Sum-rule bounds on the frontier π polarizability of vinyl acetate

Vinyl acetate, C₄H₆O₂, has the SMILES C=COC(C)=O, whose order numbers its heavy atoms. Its heavy atoms are held planar, with these (x, y, z) in Å and their images under x → −x: C1 (0, 0.03, −2.55), C2 (0, 0.57, −1.34), O3 (0, −0.24, −0.22), C4 (0, 0.36, 1.01), C5 (0, −0.68, 2.10), O6 (0, 1.56, 1.17), H on C1 (0, −1.05, −2.70), H on C1 (0, 0.67, −3.43), H on C5 (0.88, −1.32, 2.01), H on C5 (0, −0.19, 3.07). The other hydrogens lie on the outer bisectors, with C–H = 1.09 Å. π means odd in x. Ĥ is the Coulomb Hamiltonian of 8 π electrons (38 more are frozen) in 7 orbitals: π₁² π₂² π₃² π₄² of Hartree–Fock (RHF) in cc-pVDZ, and the 3 virtual π combinations closest to the STO-3G space. Its rounded integrals define a finite-basis problem, not the continuum one. Energies are in Eh, with totals counted from E(RHF) = −304.703 Eh. The Fock levels are π₁ −0.662 (41% on O3), π₂ −0.575 (38% on C5), π₃ −0.498 (58% on O6), π₄ −0.361 (50% on C1), π₅ 0.233 (51% on C4), π₆ 0.305 (43% on C2) and π₇ 0.631 (49% on H). Percentages are uncertified weights of orbitals on atoms (all H together) and, below, of vectors in excitations i → a of the RHF determinant (only the largest are listed).

ψ is the lowest of 490 ¹A′ states (in Cs). An excited state n, at ω above it, has strength s = |⟨n|Z|ψ⟩|², where Z sums the electrons' coordinates. Bound α_zz = 2Σs/ω, and likewise α_yy, in atomic units, from the sums m_k = Σsωᵏ, which are expectation values in ψ, and a sharp floor under ω. Bounds are rounded outwards. Widths are taken from the printed bounds; other table entries, intermediate steps and diagnostics use unrounded values.

Z takes ψ into 489 excited ¹A′ states, as 44% π₄ → π₅, 34% π₄ → π₆ and 9.8% π₂ → π₅. The lowest (76% π₄ → π₅) has ω ≥ Δ = 0.403. Both ψ and Δ come from an untimed diagonalization, and are then verified. The sums are m₀ = 2.96369, m₁ = 1.36327, m₂ = 0.659914 and m₃ = 0.347444. Putting every ω at Δ gives Unsöld's α_zz ≤ 2m₀/Δ = 5.9274/0.403 ≈ 14.8. The mean is a₁ = m₁/m₀ = 0.45999, so by convexity α_zz ≥ 5.9274/0.45999 ≈ 12.88. With the variance b₁² = m₂/m₀ − a₁² ≈ 0.01107, the worst case is a 2×2 matrix with elements a₁, b₁ and a* that has one level at Δ. That needs a* = 0.403 + 0.01107/(0.45999 − 0.403) ≈ 0.597, so α_zz ≤ 5.9274/(0.45999 − 0.01107/0.5973) ≈ 13.43. From m₃ the true element is a₂ ≈ 0.8772, and 5.9274/(0.45999 − 0.01107/0.8772) ≈ 13.249 is a lower bound again. In general the sums through m_2k fix k Lanczos steps, and α_zz = 2m₀/(a₁ − b₁²/(a₂ − b₂²/…)). As the derivatives of 1/ω alternate in sign, this is too low when cut off after a_k (Gauss), and too high when closed by the a* that puts a pole at Δ (Radau):
k | a_k | b_k | a* | α_zz ≥ | ≤ | width/middle
1 | 0.4600 | 0.1052 | 0.5973 | 12.88 | 13.43 | 4.2%
2 | 0.8772 | 0.2749 | 0.6729 | 13.249 | 13.305 | 0.42%
3 | 1.161 | 0.5798 | 1.092 | 13.279 | 13.292 | 0.098%
4 | 1.325 | 0.4926 | 1.442 | 13.2887 | 13.2907 | 0.015%

The 4 steps take 0.9 ms. At k = 2, Gauss puts the rounded strengths 2.805 at 0.435 and 0.159 at 0.902, and Radau 1.855 at 0.403, 1.051 at 0.527 and 0.057 at 1.080. The uncertified spectrum's main lines are 1.54 at 0.404 (76% π₄ → π₅), 0.455 at 0.461 (40% π₄ → π₆) and 0.715 at 0.487 (43% π₄ → π₆). Radau's pole at Δ gives 69% of its bound, and the real level 58% of α_zz. The upper side has 26% of the unrounded slack. The oscillator strengths sum to 2m₁ = 2.73, against 8 active electrons.

Y takes ψ into 489 excited ¹A′ states, as 41% π₃ → π₅, 16% π₂ → π₇ and 15% π₃ → π₆. The lowest (76% π₄ → π₅) has ω ≥ Δ = 0.403. Here m₀ = 3.280, so α_yy ≤ 6.560/0.403 ≈ 16.3, and then:
k | a_k | b_k | a* | α_yy ≥ | ≤ | width/middle
1 | 0.5905 | 0.1893 | 0.5941 | 11.1 | 12.4 | 11%
2 | 0.8061 | 0.1984 | 0.5888 | 12.014 | 12.105 | 0.75%
3 | 1.141 | 0.5580 | 0.9666 | 12.058 | 12.078 | 0.17%

By each table's last row, the difference α_zz − α_yy lies in [1.2107, 1.2327], and its sign is settled at k = 1. At a frequency ν < 0.403, 2/ω becomes 1/(ω − ν) + 1/(ω + ν). At k = 4, the ν² coefficient of α_zz lies in [70.31, 70.49], and α_zz(ν) in:
ν | k = 1 | k = 2 | k = 4
0.12 | [13.82, 14.61] | [14.31, 14.43] | [14.3884, 14.3938]
0.24 | [17.7, 20.0] | [18.92, 19.42] | [19.234, 19.288]
0.36 | [33.2, 59.3] | [41.3, 53.2] | [46.9, 50.7]

Changing C4–O6 from 1.21 Å (moving its two sides rigidly), with new orbitals:
C4–O6 | Δ | m₀ | a₁ | b₁ | α_zz at k = 1 | at k = 4
1.10 Å | 0.438 | 2.868 | 0.4736 | 0.106 | [12.11, 12.51] | [12.4481, 12.4493]
1.30 Å | 0.370 | 3.050 | 0.4489 | 0.108 | [13.58, 14.31] | [14.0994, 14.1020]
1.50 Å | 0.283 | 3.305 | 0.4224 | 0.118 | [15.6, 17.2] | [16.653, 16.665]

So α_zz rises at each step from 1.10 Å to 1.50 Å.